Rydberg blockade on a king's graph with vacancies (21 atoms), at detuning Δ = 1

21 atoms sit on a square grid of spacing 1 (dots are empty):
  1  2  3  4  5
  6  7  .  .  8
  9 10 11 12 13
 14 15 16  . 17
 18 19  . 20 21
A radius of 1.6 blockades 45 pairs. No such pair may be doubly excited. In units of half the Rabi frequency, H = −Σ σˣᵢ − Δk on the allowed configurations, where k counts excited atoms and Δ = 1. Bound the lowest energy E₀.

Bounds, including those on Hψ/ψ, ⟨k⟩ and the cliques' levels, are rounded outwards (lower ones down, upper ones up). Widths come from the printed bounds.

Keeping the blockade only inside the cliques {1,2,6,7}, {3}, {4,5,8}, {9}, {10,11,16}, {12,13,17}, {14,15,18,19}, {20,21} enlarges the space, which can only lower the energy. Each clique is then a superatom whose drive grows as √size, with lowest level −(1 + √(1 + 4×4))/2 > −2.562, −(1 + √(1 + 4×3))/2 > −2.303, −(1 + √(1 + 4×2))/2 = −2 and −(1 + √(1 + 4×1))/2 > −1.619, so E₀ ≥ −2×2.562 − 3×2.303 − 2 − 2×1.619 = −17.271.

Off-diagonal elements are ≤ 0, so E₀ ≥ min Hψ/ψ for any ψ > 0 (Barta). The N(k) configurations with k excitations leave at most F(k) atoms free to be excited. Take ψ = 0.83ᵏ. Then Hψ/ψ (last column) is lowest for an excited set that leaves the most free:
k | N | such a set | its free atoms | F | −k/0.83 − k − 0.83F ≥
0 | 1 | {} | {1…21} | 21 | −17.43
1 | 21 | {5} | {1,2,3,6,7,9…21} | 18 | −17.15
2 | 165 | {1,3} | {5,8…21} | 15 | −16.86
3 | 619 | {1,3,5} | {9…21} | 13 | −17.41
4 | 1168 | {1,3,5,13} | {9,10,11,14,15,16,18,19,20,21} | 10 | −17.12
5 | 1080 | {1,3,5,13,21} | {9,10,11,14,15,16,18,19} | 8 | −17.67
6 | 463 | {1,3,5,9,11,13} | {18,19,20,21} | 4 | −16.55
7 | 84 | {1,3,5,9,11,13,18} | {20,21} | 2 | −17.1
8 | 5 | {1,3,5,9,11,13,18,20} | {} | 0 | −17.64
So this ψ gives E₀ ≥ −17.67. From above, ψ = 0.85ᵏ weights the rows by N×0.7225ᵏ ≈ 1, 15.2, 86.1, 233, 318, 213, 65.9, 8.63, 0.371. The unrounded weights give ⟨k⟩ ≥ 3.911, so E₀ ≤ −(1 + 2/0.85)⟨k⟩ ≤ −13.11.

Now let ψ be any function of k. Barta gives E₀ ≥ −17.17 if every ratio r(k) = ψ(k+1)/ψ(k) has F(k)r(k) ≤ 17.17 − k − k/r(k−1). Rounding each down:
  r(0) = 17.17/21 → 0.817
  r(1) = (17.17 − 1 − 1/0.817)/18 → 0.83
  r(2) = (17.17 − 2 − 2/0.83)/15 → 0.85
  r(3) = (17.17 − 3 − 3/0.85)/13 → 0.818
  r(4) = (17.17 − 4 − 4/0.818)/10 → 0.828
  r(5) = (17.17 − 5 − 5/0.828)/8 → 0.766
  r(6) = (17.17 − 6 − 6/0.766)/4 → 0.834
  r(7) = (17.17 − 7 − 7/0.834)/2 → 0.888
and finally 17.17 − 8 − 8/0.888 ≈ 0.16 ≥ 0. This is a tridiagonal eigenproblem with squared off-diagonals (k+1)F(k) = 21, 36, 45, 52, 50, 48, 28, 16. Rayleigh's upper bound replaces F(k) by its mean (k+1)N(k+1)/N(k), giving 21, 2²×165/21 ≈ 31.4, 3²×619/165 ≈ 33.8, 4²×1168/619 ≈ 30.2, 5²×1080/1168 ≈ 23.1, 6²×463/1080 ≈ 15.4, 7²×84/463 ≈ 8.89, 8²×5/84 ≈ 3.81.

Barta's and Rayleigh's bounds, each optimized separately, with parameters counted after symmetry and widths relative to the 6.2125 that driving provably gains below −8:
  ψ(k), from the two tridiagonal eigenvalues (8 parameters): [−17.1648, −13.2012], 64%
  a factor per excited atom (21 parameters, 0.2 s): [−15.8025, −14.1728], 26%
  × a function of k (28 parameters, 0.2 s): [−15.2586, −14.1807], 17%
  × a factor per free atom (45 parameters, 1 s): [−14.4516, −14.2089], 3.9%
  × pair factors at distance 2 in the blockade graph (91 parameters, 7 s): [−14.3407, −14.2105], 2.1%
  eigenvector (all 3606 configurations): [−14.2126, −14.2125]

Elsewhere ψ(k) gives [−4.54, −4.19] at Δ = −4, [−12.73, −9.93] at Δ = 0, [−22.58, −18.32] at Δ = 2 and [−160.80, −160.19] at Δ = 20. For large Δ the ends approach −8Δ − 16/Δ and −8Δ − 3.81/Δ.